Six particles on a line with contact forces, of masses 1, 1, 1, 1, 1 and 1

In the 1D continuum (ħ = 1), six particles with masses 1, 1, 1, 1, 1 and 1 have
H = p₁²/2 + p₂²/2 + p₃²/2 + p₄²/2 + p₅²/2 + p₆²/2 − 2δ(x₁₂) − 2δ(x₁₃) − 2δ(x₁₄) − 4δ(x₁₅) + δ(x₁₆) − 2δ(x₂₃) − 2δ(x₂₄) − 4δ(x₂₅) + δ(x₂₆) − 2δ(x₃₄) − 4δ(x₃₅) + δ(x₃₆) − 4δ(x₄₅) + δ(x₄₆) − 6δ(x₅₆).
E is the bottom of the spectrum at zero total momentum, with no exchange symmetry imposed. Here xᵢⱼ = xᵢ − xⱼ.

Final and intermediate bounds are rounded outwards (lower ones down, upper ones up). Percentage gaps come from the printed bounds.

1. Pairs. If the momentum k is conjugate to a separation x, the lowest level of ak² − gδ(x) is −g²/(4a). A sum of such terms is at least the sum of their minima, and repulsions can be dropped. If each particle splits its kinetic energy equally among its attractive pairs, they get a = 1/4, 1/4, 1/4, 0.225, 1/4, 1/4, 0.225, 1/4, 0.225, 0.225, 0.6, and E ≥ −(6·4/(1/4) + 4·16/0.225 + 36/0.6)/4 = −991/9 ≥ −110.12.

2. Local energy. The kinks of ψ = exp(−(1/2)(2|x₁₂| + 2|x₁₃| + 2|x₁₄| + 4|x₁₅| − |x₁₆| + 2|x₂₃| + 2|x₂₄| + 4|x₂₅| − |x₂₆| + 2|x₃₄| + 4|x₃₅| − |x₃₆| + 4|x₄₅| − |x₄₆| + 6|x₅₆|)) cancel every δ. With the particles in a given order, ψ decays along each gap at a rate that sums the coefficients across it. Let Q = Σ (change of rate at a particle)²/(its mass). With rates in units of 1/2, Hψ/ψ = −(1/8)Q. Up to symmetry the orders are
123456: rates 9, 14, 15, 12, 2; Q = 9² + 5² + 1² + 3² + 10² + 2² = 220
123465: rates 9, 14, 15, 12, 22; Q = 9² + 5² + 1² + 3² + 10² + 22² = 700
123546: rates 9, 14, 15, 13, 2; Q = 9² + 5² + 1² + 2² + 11² + 2² = 236
123564: rates 9, 14, 15, 13, 9; Q = 9² + 5² + 1² + 2² + 4² + 9² = 208
123645: rates 9, 14, 15, 23, 22; Q = 9² + 5² + 1² + 8² + 1² + 22² = 656
123654: rates 9, 14, 15, 23, 9; Q = 9² + 5² + 1² + 8² + 14² + 9² = 448
125346: rates 9, 14, 20, 13, 2; Q = 9² + 5² + 6² + 7² + 11² + 2² = 316
125364: rates 9, 14, 20, 13, 9; Q = 9² + 5² + 6² + 7² + 4² + 9² = 288
125634: rates 9, 14, 20, 14, 9; Q = 9² + 5² + 6² + 6² + 5² + 9² = 284
126345: rates 9, 14, 20, 23, 22; Q = 9² + 5² + 6² + 3² + 1² + 22² = 636
126354: rates 9, 14, 20, 23, 9; Q = 9² + 5² + 6² + 3² + 14² + 9² = 428
152346: rates 9, 23, 20, 13, 2; Q = 9² + 14² + 3² + 7² + 11² + 2² = 460
152364: rates 9, 23, 20, 13, 9; Q = 9² + 14² + 3² + 7² + 4² + 9² = 432
162345: rates 9, 13, 20, 23, 22; Q = 9² + 4² + 7² + 3² + 1² + 22² = 640
512346: rates 22, 23, 20, 13, 2; Q = 22² + 1² + 3² + 7² + 11² + 2² = 668
By Barta's inequality the worst order, 123465, gives E ≥ −(1/8)·700 = −87.5.

3. The same ψ as a trial state. An order's weight is its relative multiplicity (1 unless marked) over the product of its rates:
Σ weights = 1/45360 + 1/498960 + 1/49140 + 1/221130 + 1/956340 + 1/391230 + 1/65520 + 1/294840 + 1/317520 + 1/1275120 + 1/521640 + 1/107640 + 1/484380 + 1/1184040 + 1/263120 = 8/85995 ≤ 0.000093029,
Σ weights·Q = 220/45360 + 700/498960 + 236/49140 + 208/221130 + 656/956340 + 448/391230 + 316/65520 + 288/294840 + 284/317520 + 636/1275120 + 428/521640 + 460/107640 + 432/484380 + 640/1184040 + 668/263120 ≥ 0.030085,
so E ≤ −(1/8)·0.030085/0.000093029 ≤ −40.42.

Result: −87.5 ≤ E ≤ −40.42. Relative to the trial state's total binding, 40.42, the gaps are 172% (equal shares) and 116% (local energy). Orders equivalent to 123465 hold 2.2% of ψ², and those equivalent to 123456, with the largest weight, hold 23.7%.

Second case. Six particles with masses 1, 1, 1, 1, 1 and 1 have
H = p₁²/2 + p₂²/2 + p₃²/2 + p₄²/2 + p₅²/2 + p₆²/2 − δ(x₁₂) − δ(x₁₃) − δ(x₁₄) − δ(x₁₅) − δ(x₁₆) − δ(x₂₃) − δ(x₂₄) − δ(x₂₅) − δ(x₂₆) − δ(x₃₄) − δ(x₃₅) − δ(x₃₆) − δ(x₄₅) − δ(x₄₆).

1. Pairs. If each particle splits its kinetic energy equally among its attractive pairs, they get a = 0.2, 0.2, 0.2, 0.225, 0.225, 0.2, 0.2, 0.225, 0.225, 0.2, 0.225, 0.225, 0.225, 0.225, and E ≥ −(6/0.2 + 8/0.225)/4 = −295/18 ≥ −16.389.

2. Local energy. The kinks of ψ = exp(−(1/2)(|x₁₂| + |x₁₃| + |x₁₄| + |x₁₅| + |x₁₆| + |x₂₃| + |x₂₄| + |x₂₅| + |x₂₆| + |x₃₄| + |x₃₅| + |x₃₆| + |x₄₅| + |x₄₆|)) cancel every δ. With rates in units of 1/2, Hψ/ψ = −(1/8)Q. Up to symmetry, with relative multiplicities marked ×, the orders are
123456 (×2): rates 5, 8, 9, 8, 4; Q = 5² + 3² + 1² + 1² + 4² + 4² = 68
123546 (×2): rates 5, 8, 9, 7, 4; Q = 5² + 3² + 1² + 2² + 3² + 4² = 64
123564 (×2): rates 5, 8, 9, 7, 5; Q = 5² + 3² + 1² + 2² + 2² + 5² = 68
125346 (×2): rates 5, 8, 8, 7, 4; Q = 5² + 3² + 1² + 3² + 4² = 60
125364 (×2): rates 5, 8, 8, 7, 5; Q = 5² + 3² + 1² + 2² + 5² = 64
125634: rates 5, 8, 8, 8, 5; Q = 5² + 3² + 3² + 5² = 68
152346 (×2): rates 5, 7, 8, 7, 4; Q = 5² + 2² + 1² + 1² + 3² + 4² = 56
152364: rates 5, 7, 8, 7, 5; Q = 5² + 2² + 1² + 1² + 2² + 5² = 60
512346: rates 4, 7, 8, 7, 4; Q = 4² + 3² + 1² + 1² + 3² + 4² = 52
By Barta's inequality a worst order, 123456, gives E ≥ −(1/8)·68 = −8.5.

3. The same ψ as a trial state.
Σ weights = 2/11520 + 2/10080 + 2/12600 + 2/8960 + 2/11200 + 1/12800 + 2/7840 + 1/9800 + 1/6272 ≤ 0.0015273,
Σ weights·Q = 136/11520 + 128/10080 + 136/12600 + 120/8960 + 128/11200 + 68/12800 + 112/7840 + 60/9800 + 52/6272 ≥ 0.094130,
so E ≤ −(1/8)·0.094130/0.0015273 ≤ −7.703.

Result: −8.5 ≤ E ≤ −7.703. Relative to the trial state's total binding, 7.703, the gaps are 113% (equal shares) and 10.3% (local energy). Orders equivalent to 123456 hold 11.4% of ψ², and those equivalent to 152346, with the largest weight, hold 16.7%.

Third case. Six particles with masses 1, 1, 1, 1, 1 and 1 have
H = p₁²/2 + p₂²/2 + p₃²/2 + p₄²/2 + p₅²/2 + p₆²/2 − 2δ(x₁₂) − 2δ(x₁₃) − 2δ(x₁₄) − 2δ(x₁₅) − δ(x₁₆) − 2δ(x₂₃) − 2δ(x₂₄) − 2δ(x₂₅) − δ(x₂₆) − 2δ(x₃₄) − 2δ(x₃₅) − δ(x₃₆) − 2δ(x₄₅) − δ(x₄₆) − 2δ(x₅₆).

1. Pairs. If each particle splits its kinetic energy equally among its pairs, they get a = 0.2, 0.2, 0.2, 0.2, 0.2, 0.2, 0.2, 0.2, 0.2, 0.2, 0.2, 0.2, 0.2, 0.2, 0.2, and E ≥ −(11·4/0.2 + 4/0.2)/4 = −60.

2. Local energy. The kinks of ψ = exp(−(1/2)(2|x₁₂| + 2|x₁₃| + 2|x₁₄| + 2|x₁₅| + |x₁₆| + 2|x₂₃| + 2|x₂₄| + 2|x₂₅| + |x₂₆| + 2|x₃₄| + 2|x₃₅| + |x₃₆| + 2|x₄₅| + |x₄₆| + 2|x₅₆|)) cancel every δ. With rates in units of 1/2, Hψ/ψ = −(1/8)Q. Up to symmetry the orders are
123456: rates 9, 14, 15, 12, 6; Q = 9² + 5² + 1² + 3² + 6² + 6² = 188
123465: rates 9, 14, 15, 12, 10; Q = 9² + 5² + 1² + 3² + 2² + 10² = 220
123546: rates 9, 14, 15, 13, 6; Q = 9² + 5² + 1² + 2² + 7² + 6² = 196
123564: rates 9, 14, 15, 13, 9; Q = 9² + 5² + 1² + 2² + 4² + 9² = 208
123645: rates 9, 14, 15, 15, 10; Q = 9² + 5² + 1² + 5² + 10² = 232
123654: rates 9, 14, 15, 15, 9; Q = 9² + 5² + 1² + 6² + 9² = 224
125346: rates 9, 14, 16, 13, 6; Q = 9² + 5² + 2² + 3² + 7² + 6² = 204
125364: rates 9, 14, 16, 13, 9; Q = 9² + 5² + 2² + 3² + 4² + 9² = 216
125634: rates 9, 14, 16, 14, 9; Q = 9² + 5² + 2² + 2² + 5² + 9² = 220
126345: rates 9, 14, 16, 15, 10; Q = 9² + 5² + 2² + 1² + 5² + 10² = 236
126354: rates 9, 14, 16, 15, 9; Q = 9² + 5² + 2² + 1² + 6² + 9² = 228
152346: rates 9, 15, 16, 13, 6; Q = 9² + 6² + 1² + 3² + 7² + 6² = 212
152364: rates 9, 15, 16, 13, 9; Q = 9² + 6² + 1² + 3² + 4² + 9² = 224
162345: rates 9, 13, 16, 15, 10; Q = 9² + 4² + 3² + 1² + 5² + 10² = 232
512346: rates 10, 15, 16, 13, 6; Q = 10² + 5² + 1² + 3² + 7² + 6² = 220
By Barta's inequality the worst order, 126345, gives E ≥ −(1/8)·236 = −29.5.

3. The same ψ as a trial state.
Σ weights = 1/136080 + 1/226800 + 1/147420 + 1/221130 + 1/283500 + 1/255150 + 1/157248 + 1/235872 + 1/254016 + 1/302400 + 1/272160 + 1/168480 + 1/252720 + 1/280800 + 1/187200 ≤ 0.000070823,
Σ weights·Q = 188/136080 + 220/226800 + 196/147420 + 208/221130 + 232/283500 + 224/255150 + 204/157248 + 216/235872 + 220/254016 + 236/302400 + 228/272160 + 212/168480 + 224/252720 + 232/280800 + 220/187200 ≥ 0.015161,
so E ≤ −(1/8)·0.015161/0.000070823 ≤ −26.75.

Result: −29.5 ≤ E ≤ −26.75. Relative to the trial state's total binding, 26.75, the gaps are 124% (equal shares) and 10.3% (local energy). Orders equivalent to 126345 hold 4.7% of ψ², and those equivalent to 123456, with the largest weight, hold 10.4%.